11 repelling beads joined by 10 springs into a tree

Classical beads a to k move in a plane. Each of the springs ab, bc, cd, ck, de, dg, di, ef, gh, ij has the energy r²/2, and each of the 55 pairs of beads adds 1/r², r being their distance. Springs can cross. Enclose the lowest energy E₀.

Bounds are rounded outwards (lower ones down, upper ones up), the best c down, and energies in other dimensions up. Unless stated otherwise, gaps come from the printed bounds.

For any w > 0, 1/r² ≥ m(w) − wr²/2 with m = √(2w), and equality at w = 2/r⁴. Giving each pair a weight w leaves Σ m(w) plus a quadratic form in the positions, with the matrix Ω = L − L(w), where L is the springs' graph Laplacian and L(w) that of the weights. So Ω ⪰ 0 proves E₀ ≥ Σ m(w).

Equal weights. The degrees are 1, 2, 3, 4, 2, 1, 2, 1, 2, 1, 1, and det(λ − L) = λ(λ² − 3λ + 1)²(λ⁶ − 14λ⁵ + 72λ⁴ − 170λ³ + 187λ² − 84λ + 11). Its lowest nonzero root, 0.2167, must cover the eigenvalue 11w of L(w), so w = 0.0197 and E₀ ≥ 10.91.

Paths. There are 10, 13, 17, 12, 3 pairs at graph distances D = 1, 2, 3, 4, 5. Try w = c/D⁴. By Cauchy–Schwarz a pair's r² is at most D times the sum of r² along a shortest path, so it loads each spring there by c/D³, shared equally among such paths. The loads, divided by c, are
cd: 1 + 5/8 + 10/27 + 9/64 + 3/125 = 2.16
de dg di: 1 + 4/8 + 7/27 + 5/64 + 1/125 = 1.8454
bc: 1 + 3/8 + 5/27 + 6/64 + 3/125 = 1.6779
ck: 1 + 2/8 + 4/27 + 3/64 = 1.445
ef gh ij: 1 + 1/8 + 3/27 + 4/64 + 1/125 = 1.3066
ab: 1 + 1/8 + 2/27 + 3/64 + 3/125 = 1.2699
Loads up to 1 keep Ω ⪰ 0, so c ≈ 0.4630. The unrounded c gives m ≈ 0.9623, 0.2406, 0.1069, 0.0601, 0.0385 and E₀ ≥ 15.40. Testing Ω directly allows c = 0.6027, for 17.57.

Free weights. E is convex in the Gram matrix of the beads, so its minimum in 10 dimensions is easy to find, and its unrounded distances give the best w, here rounded down.
pairs | D | r | w | m | r in 2D
ab | 1 | 1.264 | 0.783 | 1.2514 | 1.27
bc | 1 | 1.404 | 0.514 | 1.0139 | 1.42
cd | 1 | 1.577 | 0.323 | 0.8037 | 1.62
ck | 1 | 1.325 | 0.649 | 1.1393 | 1.32
de dg di | 1 | 1.457 | 0.443 | 0.9413 | 1.46–1.49
ef gh ij | 1 | 1.276 | 0.755 | 1.2288 | 1.28
ac | 2 | 2.667 | 0.0395 | 0.2811 | 2.68
bd | 2 | 2.777 | 0.0336 | 0.2592 | 2.87
bk | 2 | 2.108 | 0.101 | 0.4494 | 1.98
ce cg ci | 2 | 2.535 | 0.0484 | 0.3111 | 2.29–3.11
df dh dj | 2 | 2.733 | 0.0358 | 0.2676 | 2.74–2.77
dk | 2 | 2.536 | 0.0483 | 0.3108 | 2.62
eg ei gi | 2 | 2.319 | 0.0691 | 0.3718 | 1.97–2.91
ad | 3 | 3.995 | 0.00785 | 0.1253 | 4.11
ak | 3 | 3.164 | 0.0199 | 0.1995 | 2.99
be bg bi | 3 | 3.585 | 0.0121 | 0.1556 | 2.93–4.31
cf ch cj | 3 | 3.667 | 0.011 | 0.1483 | 3.37–4.39
eh ej fg fi gj hi | 3 | 3.415 | 0.0147 | 0.1715 | 2.93–4.18
ek gk ik | 3 | 3.340 | 0.016 | 0.1789 | 2.60–4.03
ae ag ai | 4 | 4.716 | 0.00404 | 0.0899 | 3.95–5.51
bf bh bj | 4 | 4.583 | 0.00453 | 0.0952 | 3.61–5.57
fh fj hj | 4 | 4.326 | 0.0057 | 0.1068 | 3.61–5.43
fk hk jk | 4 | 4.346 | 0.0056 | 0.1058 | 3.24–5.28
af ah aj | 5 | 5.609 | 0.00202 | 0.0636 | 4.33–6.75
Ω has the diagonal 0.132, 0.519, 1.296, 2.151, 0.554, 0.145, 0.554, 0.145, 0.554, 0.145, 0.117, and exact elimination finds only the positive pivots 0.132, 0.161, 0.182, 0.427, 0.333, 0.001, 0.248, 0.0007, 0.009, 0.0003. So E₀ ≥ 19.05. Weights of 14 digits (<0.01 s) give 19.06, and with the best of 150 descents in 2D,
19.06 ≤ E₀ ≤ 19.43.

Relative to the upper bound, the gap is 44% with equal weights, 21% with paths, 9.6% with the best c and 1.9% with free weights. The relaxed optimum spans 4 dimensions (numerically), with Σx² = 31.0, 12.0, 12.0, 3.82 along its principal axes. The trial has Σx² = 39.6, 21.6. Of the gap, from unrounded values, 0.5% is the quadratic form Ω, and the tangents lose 99.5%, led by the rows of eg (22.2%), eh (15.9%) and ce (10.7%). The best energies found in 1D (31.54) and in 3D (19.10) obey the same bound.